An electron in a disc with a magnetic field and a Robin wall: Temple and Lehmann bounds

In effective atomic units, H = ½(−i∇ + A)² acts in the 2D continuum region r < 1, with ∂ψ/∂r = −0.25ψ at r = 1. The vector potential A_φ = 4r describes a uniform field B = 8. States go as e^(imφ). Enclose E, the lowest level with m = 1. Levels are counted within that sector.

Bounds, including intermediate ones, are rounded outwards (lower ones down, upper ones up). Gaps and percentages come from the printed numbers.

If E < ρ ≤ E₂, the second level, then (H − E)(H − ρ) ≥ 0. That gives Temple's E ≥ ⟨H⟩ − variance/(ρ − ⟨H⟩) whenever ⟨H⟩ < ρ. Here ½(m/r + A_φ)² = 0.5/r² + 4 + 8r². Since 4 + 8r² ≥ 4, and the second level without it is at least 14.47, E₂ ≥ 18.47. Rounding down, take ρ = 18.

Put r = x and write the radial function as r f(x). On 0 < x < 1,
  Hf = [−x f″ − 3f′ + (8x + 16x³)f]/(2x).
The measure is x³ dx, and f needs f′(1) = −(5/4)f(1). The first three basis functions are
  f₁ = 13 − 5x²,  Hf₁ = 72 + 84x² − 40x⁴
  f₂ = 21x² − 13x⁴,  Hf₂ = −84 + 240x² + 116x⁴ − 104x⁶
  f₃ = 29x⁴ − 21x⁶,  Hf₃ = −348x² + 620x⁴ + 148x⁶ − 168x⁸
i, j | ⟨fᵢ, fⱼ⟩ | ⟨fᵢ, Hfⱼ⟩ | ⟨Hfᵢ, Hfⱼ⟩
1, 1 | 569/24 | 517/2 | 8806/3
1, 2 | 71/4 | 6169/30 | 275528/105
2, 2 | 1753/120 | 40531/210 | 318896/105
1, 3 | 563/40 | 2546/15 | 248438/105
2, 3 | 367/30 | 18407/105 | 22390/7
3, 3 | 511/48 | 72221/420 | 408811/105

Alone, f₁ has ⟨H⟩ = 6204/569 ≈ 10.903 and variance 4.927. Subtracting 4.927/7.097 ≈ 0.694 gives E ≥ 10.209.
The 2×2 secular equation 18655ε² − 627520ε + 4536992 = 0 has roots 10.521 and 23.119 (rounded up), so E ≤ 10.521. Lehmann's vector, which maximizes the Temple bound, is near
  f = 5f₁ − 2f₂ = 65 − 67x² + 26x⁴,
  Hf = 528 − 60x² − 432x⁴ + 208x⁶,
with ⟨H⟩ ≈ 10.54175 and variance 0.4742. Subtracting 0.4742/7.458 ≈ 0.06358 gives E ≥ 10.4781.
The 3×3 secular equation ε³ − 84.03194ε² + 1895.417ε − 11798.03 ≈ 0 has roots 10.507, 21.644 and 51.882 (rounded up), so E ≤ 10.507. Lehmann's vector is near
  f = 14f₁ − 9f₂ + 2f₃ = 182 − 259x² + 175x⁴ − 42x⁶,
  Hf = 1764 − 1680x² − 364x⁴ + 1232x⁶ − 336x⁸,
with ⟨H⟩ = 314772/29957 ≈ 10.507461 and variance 0.031031. Subtracting 0.031031/7.4925 ≈ 0.004142 gives E ≥ 10.50331.

More polynomials close the gap, which is given relative to Δ = E₂ − E ≈ 11.0:
functions | Ritz upper | Temple with Ritz's vector | Lehmann lower | gap/Δ | seconds
1 | 10.91 | 10.20 | 10.20 | 0.065 | 0.002
2 | 10.521 | 10.446 | 10.478 | 0.0039 | 0.005
3 | 10.5067 | 10.5015 | 10.5033 | 3.1e-4 | 0.003
4 | 10.506220 | 10.506104 | 10.506144 | 6.9e-6 | 0.004
6 | 10.506214643 | 10.506214624 | 10.506214632 | 1.0e-9 | 0.007

The lower bound that each floor gives, with three functions (the last is min Hψ/ψ for a polynomial with one node):
floor | ρ | Lehmann
potential's minimum | 18.47 | 10.50362
local energy | 21.5 | 10.50601
At ρ = 18, raising the lower bound from 10.5033 to 10.506214632 closes 86% of the 3-function gap.

The sector's lowest level of H + gr² is concave in g, with slope ⟨r²⟩. Local-energy bounds put it above 10.55763 at g = 0.1, above 10.45467 at g = −0.1 and below 10.50622 at g = 0. The two chords give 0.5141 ≤ ⟨r²⟩ ≤ 0.5155.